Quantum Max Cut on a graph with 7 vertices and 12 edges

On 7 qubits, hᵢⱼ = (1 − SWAPᵢⱼ)/2 projects on a singlet. Bound the top eigenvalue λ of Σ hᵢⱼ over the 12 edges 1–2, 1–4, 1–7, 2–3, 2–5, 3–4, 3–5, 3–6, 4–5, 5–6, 5–7, 6–7.

Bounds are rounded outwards (lower ones down, upper ones up). Percentages come from the printed bounds, and the share of λ that the matching achieves is rounded down.

Any state's score bounds λ from below. A maximum cut, {1,3,5} | {2,4,6,7}, misses 3–5, 6–7, and scores 10/2 as a product state. Singlets on the matching 1–7, 2–5, 3–6 leave 1/4 on the other edges, and score 3 + 9/4 = 5.25.

From above, a star of d edges has Σh ≤ (d+1)/2, so the positive parts of 2⟨h⟩ − 1 form a fractional matching. Its dual, yᵢ + yⱼ ≥ 1 with y = 1/2 on every vertex, gives λ ≤ (12 + 3.5)/2 = 7.75.

Squares of Hermitian operators are nonnegative, and expand by h² = h and {hᵢⱼ, hᵢₖ} = (hᵢⱼ + hᵢₖ − hⱼₖ)/2. Images are under (2 4).
  (2 − (h₁₂ + h₁₄ + h₁₇))² = 4 − 2(h₁₂ + h₁₄ + h₁₇) − 0.5(h₂₄ + h₂₇ + h₄₇), weight 126
  (2 − (h₁₂ + h₂₃ + h₂₅))² = 4 − 2(h₁₂ + h₂₃ + h₂₅) − 0.5(h₁₃ + h₁₅ + h₃₅), weight 28, 2 images
  (2 − (h₂₃ + h₃₄ + h₃₅ + h₃₆))² = 4 − 1.5(h₂₃ + h₃₄ + h₃₅ + h₃₆) − 0.5(h₂₄ + h₂₅ + h₂₆ + h₄₅ + h₄₆ + h₅₆), weight 162
  (10 − 6(h₂₅ + h₄₅) − h₃₅ − 2h₅₇)² = 100 − 57(h₂₅ + h₄₅) − 12h₃₅ − 23h₅₇ − 3(h₂₃ + h₃₄) − 18h₂₄ − 6(h₂₇ + h₄₇) − h₃₇, weight 3
  (6 − 4(h₃₆ + h₆₇) − h₅₆)² = 36 − 22(h₃₆ + h₆₇) − 7h₅₆ − 2(h₃₅ + h₅₇) − 8h₃₇, weight 3
  (9 − 5(h₁₇ + h₆₇) − 3h₅₇)² = 81 − 45(h₁₇ + h₆₇) − 30h₅₇ − 7.5(h₁₅ + h₅₆) − 12.5h₁₆, weight 1
  (3 − 2(h₅₆ + h₅₇ + h₆₇))² = 9 − 6(h₅₆ + h₅₇ + h₆₇), weight 33
The weighted sum is ≥ 0, with constant 126×4 + 2×28×4 + 162×4 + 3×100 + 3×36 + 81 + 33×9 = 2162. Dropping non-edges, each coefficient of −h should reach 308:
  1–2, 1–4: 126×2 + 28×2 = 308
  1–7: 126×2 + 45 = 297, short by 11
  2–3, 3–4: 28×2 + 162×1.5 + 3×3 = 308
  2–5, 4–5: 28×2 + 162×0.5 + 3×57 = 308
  3–5: 2×28×0.5 + 162×1.5 + 3×12 + 3×2 = 313
  3–6: 162×1.5 + 3×22 = 309
  5–6: 162×0.5 + 3×7 + 7.5 + 33×6 = 307.5, short by 0.5
  5–7: 3×23 + 3×2 + 30 + 33×6 = 303, short by 5
  6–7: 3×22 + 45 + 33×6 = 309
Since h ≤ 1, λ ≤ (2162 + 16.5)/308 < 7.0731.

Diagonalization certifies 6.52198 ≤ λ ≤ 6.52199. Measured from the lower end, the stars are 19% off and these squares 8.5%. At level k of a hierarchy, a semidefinite program finds the best sum of squares of degree-k polynomials in Paulis or swaps:
  Pauli level 1 (16 moments): λ ≤ 9.0791, 39% off
  swap level 1 (81 moments): λ ≤ 6.6151, 1.4% off
  Pauli level 2 (81 moments): λ ≤ 6.5504, 0.44% off
  swap level 2 (141 moments, 0.7 s): λ ≤ 6.52199, <0.001% off

Uncertified ⟨h⟩ at swap level 1 (in brackets, the top eigenstate), for one edge of each symmetry class: 0.66 (0.63) on 1–2, 0.62 (0.71) on 1–7, 0.59 (0.57) on 2–3, 0.63 (0.61) on 2–5, 0.12 (0.09) on 3–5, 0.73 (0.80) on 3–6, 0.39 (0.49) on 5–6, 0.60 (0.68) on 5–7, 0.41 (0.14) on 6–7. The relaxation puts 7.690 on the 21 pairs within {1…7}, where a total spin ≥ 1/2 allows (7 − 1)(7 + 3)/8 = 7.5. That constraint alone gives 6.5381, closing 83% of the gap.

Total spin 7/2 scores 0. For each lower total spin S, the top eigenvalue, and its bound from swap level 1 with ⟨hS²⟩ = S(S+1)⟨h⟩ imposed:
  S = 5/2, irrep [6,1], dimension 7 − 1 = 6: x/2 ≈ 3.171, where x³ − 13x² + 52x − 62 = 0; bound 3.172
  S = 3/2, irrep [5,2], dimension 21 − 7 = 14: 5.223; bound 5.260
  S = 1/2, irrep [4,3], dimension 35 − 21 = 14: 6.522; bound 6.537
Only S = 1/2 has a bound reaching λ.

By the printed squares alone, the matching achieves 5.25/7.0731 ≥ 74.2% of λ.